Ising chain, with J₁, J₃, K, L and h

An infinite chain has spins σ = ±1. The energy is the sum over i of w = J₁σᵢ₋₁σᵢ + J₃σᵢ₋₃σᵢ + Kσᵢ₋₃σᵢ₋₂σᵢ₋₁σᵢ + Lσᵢ₋₃σᵢ₋₁σᵢ − hσᵢ. Bound the least energy per site, E₀, over all sequences, for (J₁, J₃, K, L, h) = (2, 6, 4, 5, 1) and (2, 2, 2, −1, 1).

A sequence is a walk v → v′ on 8 states, the last three symbols, and w(x) is the cost of appending x. For any function u, u(v′) − u(v) telescopes, so E₀ ≥ min [w + u(v′) − u(v)] over all steps. Any cycle's mean cost is an upper bound, and the best u reaches the minimum mean cycle.

For (2, 6, 4, 5, 1), no step is cheaper than appending − to +++, so E₀ ≥ −2 − 6 − 4 − 5 + 1 = −16.

v | w(+) | w(−)
+++ | 16 | −16
++− | −6 | 6
+−+ | 8 | −8
+−− | 2 | −2
−++ | −14 | 14
−+− | 0 | 0
−−+ | −6 | 6
−−− | −8 | 8

Write the state as abd. A linear program finds the best polynomial u of each degree.
Karp's algorithm finds the cycle (+++−+−−−), which gives E₀ ≤ −15/2. Gaps are relative to the full range of the energy per site, from the minimum to the maximum mean cycle, 47/2.
Degree 1, 3 coefficients: u = a − 2d gives E₀ ≥ −12, a gap of 19%.
Degree 2, 6 coefficients: u = (30a + 16b − 20d − 13ab + 15ad − 37bd)/10 gives E₀ ≥ −38/5, a gap of 0.43%.
Degree 3, 7 coefficients: u = (25a + 13b − 15d − 10ab + 12ad − 30bd − abd)/8 gives E₀ ≥ −15/2. Then no excess Δ = w + u(v′) − u(v) + 15/2 is negative:

v | u | Δ(+) | Δ(−)
+++ | −3/4 | 47/2 | 0
++− | 31/4 | 0 | 5
+−+ | 25/4 | 2 | 0
+−− | −3/4 | 9/2 | 0
−++ | −29/4 | 0 | 73/2
−+− | 27/4 | 7 | 0
−−+ | −23/4 | 0 | 26
−−− | −25/4 | 0 | 31/2

Δ vanishes along −−− → −−+ → −++ → +++ → ++− → +−+ → −+− → +−− → −−−, which repeats (+++−+−−−), so E₀ = (−J₃ − K − L)/2 = −15/2. No other cycle ties. A cheapest fault, …(+++−+−−−) +++−+++−+−−− (+++−+−−−)…, pays 2 on +−+ → −++. Now vary K alone. As E₀ is concave, certificates at the crossings and limits (not shown) prove the whole table.

a ground state | E₀ | range
(+−) | K − 8 | K ≤ 3/2
(+++−+−−) | (−44 − K)/7 | 3/2 ≤ K ≤ 11/5
(+++−+−−−) | (−11 − K)/2 | 11/5 ≤ K ≤ 5
(+++−) | −3 − K | K ≥ 5

For (2, 2, 2, −1, 1), no step is cheaper than appending + to −−−, so E₀ ≥ −2 − 2 − 2 − 1 − 1 = −8.

v | w(+) | w(−)
+++ | 4 | −4
++− | −2 | 2
+−+ | 0 | 0
+−− | 2 | −2
−++ | −2 | 2
−+− | −4 | 4
−−+ | 2 | −2
−−− | −8 | 8

Karp's algorithm finds the cycle (+++−−−+−), which gives E₀ ≤ −5/2. Gaps are relative to the full range, 21/2.
Degree 1, 3 coefficients: u = d gives E₀ ≥ −6, a gap of 33%.
Degree 2, 6 coefficients: u = (a + 2b + 3d − 5bd)/3 gives E₀ ≥ −8/3, a gap of 1.6%.
Degree 3, 7 coefficients: u = (a + 5b + 9d − 2ab − 14bd − abd)/8 gives E₀ ≥ −5/2. Then no excess Δ = w + u(v′) − u(v) + 5/2 is negative:

v | u | Δ(+) | Δ(−)
+++ | −1/4 | 13/2 | 0
++− | 5/4 | 2 | 0
+−+ | 11/4 | 0 | 1
+−− | −13/4 | 19/2 | 0
−++ | 1/4 | 0 | 11/2
−+− | 5/4 | 0 | 2
−−+ | 7/4 | 3 | 0
−−− | −15/4 | 0 | 21/2

Δ vanishes along −+− → +−+ → −++ → +++ → ++− → +−− → −−− → −−+ → −+−, which repeats (+++−−−+−), so E₀ = (L − J₃ − K)/2 = −5/2. No other cycle ties. A cheapest fault, …(+++−−−+−) +− (+++−−−+−)…, pays 1 on +−+ → −+−. Now vary h ≥ 0 alone.

a ground state | E₀ | range
(+++−−−+−) | −5/2 | 0 ≤ h ≤ 2
(+++−) | (−3 − h)/2 | 2 ≤ h ≤ 13
(+) | 5 − h | h ≥ 13